The best order of 7 unequal ions in a linear harmonic trap

7 classical particles move on the x axis: 4 of kind A (charge q = 1, trap energy 0.5x²), 2 of kind B (charge q = 4, trap energy 2x²) and 1 of kind C (charge q = 9, trap energy 4.5x²). A pair at distance r adds qq′/r. Find the order in the ground state, and enclose its energy E₀.

Bounds, including the cost of other orders, are rounded outwards (lower ones down, upper ones up), and the closest rival's energy down and its slack up. Percentages come from the printed bounds.

Clusters first. Write each trap energy as kx²/2. The k total 21, so Lagrange's identity bounds the trap energy below by Σ_pairs kk′r²/42, and each pair can be minimized alone.
pair | number | energy | best r | minimum
AA | 6 | (1/42)r² + 1/r | 2.759 | 0.5437
AB | 8 | (2/21)r² + 4/r | 2.759 | 2.1748
AC | 4 | (3/14)r² + 9/r | 2.759 | 4.8932
BB | 1 | (8/21)r² + 16/r | 2.759 | 8.6990
BC | 2 | (6/7)r² + 36/r | 2.759 | 19.5728
So E₀ ≥ 88.07. The sum of a triple's three such pair energies has the minimum (certified as below) AAA 1.820 (×4), ABA 5.184 (×12), ACA 10.656 (×6), ABB 13.979 (×4), ACB 27.788 (×8), BCB 51.911 (×1). Each pair lies in 5 triples, and dividing the total by 5 gives E₀ ≥ 92.71. The 35 clusters of 4, divided by 10, give 97.65. The 21 clusters of 5, divided by 10, give 101.48.

In a fixed order each pair energy is convex in x′ − x, so it lies above its tangent at trial positions, a constant force qq′/r². The particles then decouple. With G the net force on one from the others, minimizing kx²/2 − Gx gives E ≥ E_trial − Σ (kx − G)²/(2k) for that whole order. Take AABCBAA at −3.7, −2.94, −1.85, 0, 1.85, 2.94, 3.7. For each later particle, a row gives the distance, the pair energy and the force on that particle.
A₁ | 0.76, 1.3158, 1.731 | 1.85, 2.1622, 1.169 | 3.7, 2.4324, 0.657 | 5.55, 0.7207, 0.13 | 6.64, 0.1506, 0.023 | 7.4, 0.1351, 0.018
A₂ | 1.09, 3.6697, 3.367 | 2.94, 3.0612, 1.041 | 4.79, 0.8351, 0.174 | 5.88, 0.1701, 0.029 | 6.64, 0.1506, 0.023
B₃ | 1.85, 19.4595, 10.519 | 3.7, 4.3243, 1.169 | 4.79, 0.8351, 0.174 | 5.55, 0.7207, 0.13
C₄ | 1.85, 19.4595, 10.519 | 2.94, 3.0612, 1.041 | 3.7, 2.4324, 0.657
B₅ | 1.09, 3.6697, 3.367 | 1.85, 2.1622, 1.169
A₆ | 0.76, 1.3158, 1.731
particle | G | kx | slack
A₁ | −3.728 | −3.7 | 0.00039
A₂ | −2.903 | −2.94 | 0.00068
B₃ | −7.456 | −7.4 | 0.00039
C₄ | 0 | 0 | 0
B₅ | 7.456 | 7.4 | 0.00039
A₆ | 2.903 | 2.94 | 0.00068
A₇ | 3.728 | 3.7 | 0.00039
The rows' pair energies sum to 6.9168 + 7.8867 + 25.3396 + 24.9531 + 5.8319 + 1.3158, and the trap adds 36.0236. The minimum for AABCBAA is therefore in [108.2645, 108.2676].

trial for AABCBAA | lower | upper | gap/E₀
equal spacing 1.2 from −3.6, matched to the equilibrium | 15 | 120 | 97%
equilibrium rounded to 0.1 | 107.1 | 108.4 | 1.2%
equilibrium rounded to 0.01 | 108.2645 | 108.2676 | 0.0029%
equilibrium rounded to 0.001 | 108.267154 | 108.267248 | 8.7×10⁻⁵%
Measured from the final upper bound, the cluster bounds leave 19%, 14%, 9.8% and 6.3%.

The closest rival, AABCABA, taken at −3.71, −2.95, −1.86, −0.01, 1.32, 2.32, 3.58, has the unbalanced forces −0.016, 0.051, 0.01, −0.11, 0.062, 0.001, 0.011, so it can't go below its energy less its slack, 108.606 − 0.005 = 108.601. Certifying all 54 orders (up to reflection) at their equilibria, in interval arithmetic, took 0.2 s. The table has the lowest 14 and the highest two.
rank | order | spacings | E, at least
1 | AABCBAA | 0.76, 1.09, 1.85, 1.85, 1.09, 0.76 | 108.267239
2 | AABCABA | 0.76, 1.09, 1.85, 1.34, 1.00, 1.26 | 108.605
3 | AAABCBA | 0.73, 0.63, 0.98, 1.80, 1.92, 1.29 | 108.691
4 | AABACBA | 0.76, 1.07, 0.96, 1.31, 1.91, 1.29 | 108.776
5 | AAACBBA | 0.75, 0.67, 1.43, 1.78, 1.42, 1.26 | 108.911
6 | ABACABA | 1.26, 1.00, 1.33, 1.33, 1.00, 1.26 | 108.947
7 | AABBCAA | 0.75, 1.06, 1.36, 1.77, 1.56, 0.81 | 109.192
8 | AAABCAB | 0.73, 0.63, 0.98, 1.80, 1.38, 1.05 | 109.40
9 | ABAACBA | 1.24, 0.93, 0.55, 1.26, 1.91, 1.28 | 109.40
10 | AABACAB | 0.76, 1.06, 0.95, 1.30, 1.37, 1.05 | 109.49
11 | AAAACBB | 0.72, 0.62, 0.60, 1.34, 1.80, 1.49 | 109.57
12 | AABCAAB | 0.76, 1.09, 1.84, 1.28, 0.57, 0.98 | 109.59
13 | AACABBA | 0.80, 1.56, 1.28, 0.91, 1.39, 1.25 | 109.68
14 | AACBABA | 0.81, 1.56, 1.76, 0.91, 0.94, 1.24 | 109.72
53 | BAAAABC | 0.90, 0.49, 0.47, 0.47, 0.81, 1.75 | 115.25
54 | BBAAAAC | 1.42, 0.81, 0.46, 0.46, 0.48, 1.20 | 115.46
The first equilibrium's energy is at most 108.267240. So 108.267239 ≤ E₀ ≤ 108.267240, and the ground state is AABCBAA. Any inequivalent order costs at least 0.33 more, about 0.30% of E₀.